Proving the ground-state spin of an eight-dot piece of the triangular lattice as a hopping varies

The dots, with one orbital each, lie on a triangular grid:

       1   2
 3   4       5   6
       7   8

The eight nearest-neighbour bonds are 1–2, 3–4, 5–6, 7–8, 1–4, 2–5, 4–7 and 5–8. The Hamiltonian is H = −t Σ hᵢⱼ + U Σ nᵢ↑nᵢ↓ + Σ Vᵢⱼnᵢnⱼ, where hᵢⱼ = Σσ (c†ᵢσ cⱼσ + h.c.) hops along a bond. Here t = 1 and U = 8, so energies are in units of t. The last sum has each pair of dots once. At r spacings apart, Vᵢⱼ is 2/r rounded to 0.01.

Let H(λ) be this Hamiltonian with the hopping on 1–2 and 7–8 multiplied by λ. E(S) is the finite model's lowest energy with seven electrons and total spin S. Which spin is lowest at each point of 0.2 ≤ λ ≤ 0.8?

Lower bounds are rounded down, intervals where the spin is proved are rounded inwards, and those that contain a crossing outwards. Percentages come from the printed intervals.

Values on a grid prove nothing in between, but each E is a minimum of functions linear in λ, and so is concave. It therefore lies above the chord through any two lower bounds, between their points, and below the straight line ⟨H(λ)⟩ of any one trial state, whose slope is that state's hopping energy on the scaled bonds per unit λ. The lower bounds below come from verified Cholesky factorizations (the numbers of multiplets are 2352 for S = 1/2 and 1344 for S = 3/2; 10 s in all), and the lines from the lowest state at each point, rounded upwards.

λ | E(1/2) ≥ | line above E(1/2) | E(3/2) ≥ | line above E(3/2) | other spins ≥
0.2 | 22.4208 | 22.5493 − 0.6419λ | 22.3861 | 22.532 − 0.729λ | 22.8635
0.5 | 22.1615 | 22.9315 − 1.5397λ | 22.1370 | 22.601 − 0.9276λ | 22.7729
0.54 | 22.0986 | 22.9648 − 1.6039λ | 22.0994 | 22.614 − 0.9527λ | 22.7574
0.8 | 21.6320 | 23.2095 − 1.9717λ | 21.8310 | 22.7196 − 1.1106λ | 22.6352

The lines above E(3/2) from λ = 0.2 and 0.5 meet at λ ≈ 0.34743, at a height of 22.2787. The nearest rival chord, under E(1/2), is at 22.2934 there and clears both ends too, so S = 3/2 on that whole interval. Between λ = 0.5 and 0.54, the chord under E(1/2) minus the line 22.601 − 0.9276λ above E(3/2) goes from 0.0243 to −0.001496, which gives S = 3/2 from 0.5 up to 0.537. The points were chosen one at a time, each near the middle of a long stretch that was still open. Using every interval's chords and the lines from its two ends, they decide this much:

point added | proved | share of the range left open
0.2 and 0.8 | S = 3/2 on (0.2, 0.259); S = 1/2 on (0.61, 0.8) | 59%
0.5 | S = 3/2 on (0.2, 0.529); S = 1/2 on (0.548, 0.8) | 3.2%
0.54 | S = 3/2 on (0.2, 0.53848); S = 1/2 on (0.53894, 0.8) | 0.077%

The quartet and the doublet cross somewhere in 0.53848 ≤ λ ≤ 0.53894. At λ = 0.54 their lines' slopes are −0.9527 and −1.6039, so raising λ favours the doublet.